Frustrating spins 1 on an 8-site fragment of the triangular lattice

All 8 sites have spin s = 1. H = Σ J Sᵢ·Sⱼ over 11 bonds:
J = 4 on 2–6, 4–7
J = 1 on 1–4, 3–4, 3–6, 4–5, 6–7, 7–8
J = x on 1–5, 2–3, 3–7
As x rises from 0, bound the first point x* at which the ground state's total spin changes.

Bounds are rounded outwards (lower ones down, upper ones up), and the intercepts and slopes of the states' lines are rounded up. Percentages come from the printed bounds.

Write H = A + xB. For x ≤ 0, Lieb–Mattis applies to the sublattices {1,2,3,5,7} and {4,6,8}, of spins 5×1 = 5 and 3×1 = 3, so S = 2. Let E be the lowest energy with S = 2, and F that of the other 8 sectors. Certified diagonalization (<0.1 s) gives, at x = 0:
S | multiplets | energy ≥ | slope ⟨B⟩ ≤
0 | 91 | −18.046 | −0.384
1 | 232 | −18.750 | 0.582
2 | 280 | −19.537 | 2.591
3 | 238 | −18.929 | 2.515
4 | 154 | −17.855 | 2.484
5 | 76 | −12.867 | 2.467
The 3 sectors left out have energy ≥ −6.018.

Split B into solvable pieces, with S(…) summing spins:
  S₃·S(2,7) ≥ −1×(2 + 1) = −3
  S₁·S₅ ≥ −1×(1 + 1) = −2
So B ≥ −3 − 2 = −5. By Weyl, F ≥ −18.929 − 5x while E's state at x = 0 gives E ≤ −19.536 + 2.591x, so x* ≥ 0.607/7.591 ≥ 0.0799.

E and F are concave, so they lie above their chords and below their states' lines ⟨A⟩ + x⟨B⟩. The spin holds while one of E's lines is under F's chords, and has changed once one of F's lines is under E's chords. A coarse scan first finds the spin changed at x = 0.5, so start there.
x = 0.5: E ≥ −18.293 with line −19.466 + 2.349x, and F ≥ −18.512 (S = 1) with line −18.675 + 0.33x.
  −19.466 + 2.349x minus F's chord is −0.537 at 0 and 0.2205 at 0.5, so x* ≥ 0.5×0.537/0.7575 ≥ 0.354.
  −18.675 + 0.33x minus E's chord is 0.862 at 0 and −0.217 at 0.5, so x* ≤ 0.5×0.862/1.079 ≤ 0.400.
x = 0.38: E ≥ −18.58 with line −19.503 + 2.432x, and F ≥ −18.557 (S = 1) with line −18.714 + 0.417x.
  [0, 0.38] is safe: at worst, at 0.38, −18.578 < −18.557.
  −19.503 + 2.432x minus F's chord is −0.02184 at 0.38 and 0.225 at 0.5, so x* ≥ 0.38 + 0.12×0.02184/0.24684 ≥ 0.3906.
  −18.714 + 0.417x minus E's chord is 0.02446 at 0.38 and −0.2125 at 0.5, so x* ≤ 0.38 + 0.12×0.02446/0.23696 ≤ 0.3924.
x = 0.393: E ≥ −18.5478 with line −19.5002 + 2.4236x, and F ≥ −18.5508 (S = 1) with line −18.711 + 0.4079x.
  −19.5002 + 2.4236x minus F's chord is −0.022232 at 0.38 and 0.0030748 at 0.393, so x* ≥ 0.38 + 0.013×0.022232/0.0253068 ≥ 0.3914.
  −18.711 + 0.4079x minus E's chord is 0.024002 at 0.38 and −0.0028953 at 0.393, so x* ≤ 0.38 + 0.013×0.024002/0.0268973 ≤ 0.3917.

So 0.3914 ≤ x* ≤ 0.3917. The width is 0.077% of the lower end, and Weyl's bound reached 20% of that end. To first order in x, S = 1 would cross at (−18.75 + 19.537)/(2.591 − 0.582) ≈ 0.392. Classical spins start to cant near 0.500. Further diagonalization finds a ground state with S = 1 at x = 0.393, 0.5 and 1; S = 2 at x = 1.5, 2, 3, 5 and 10.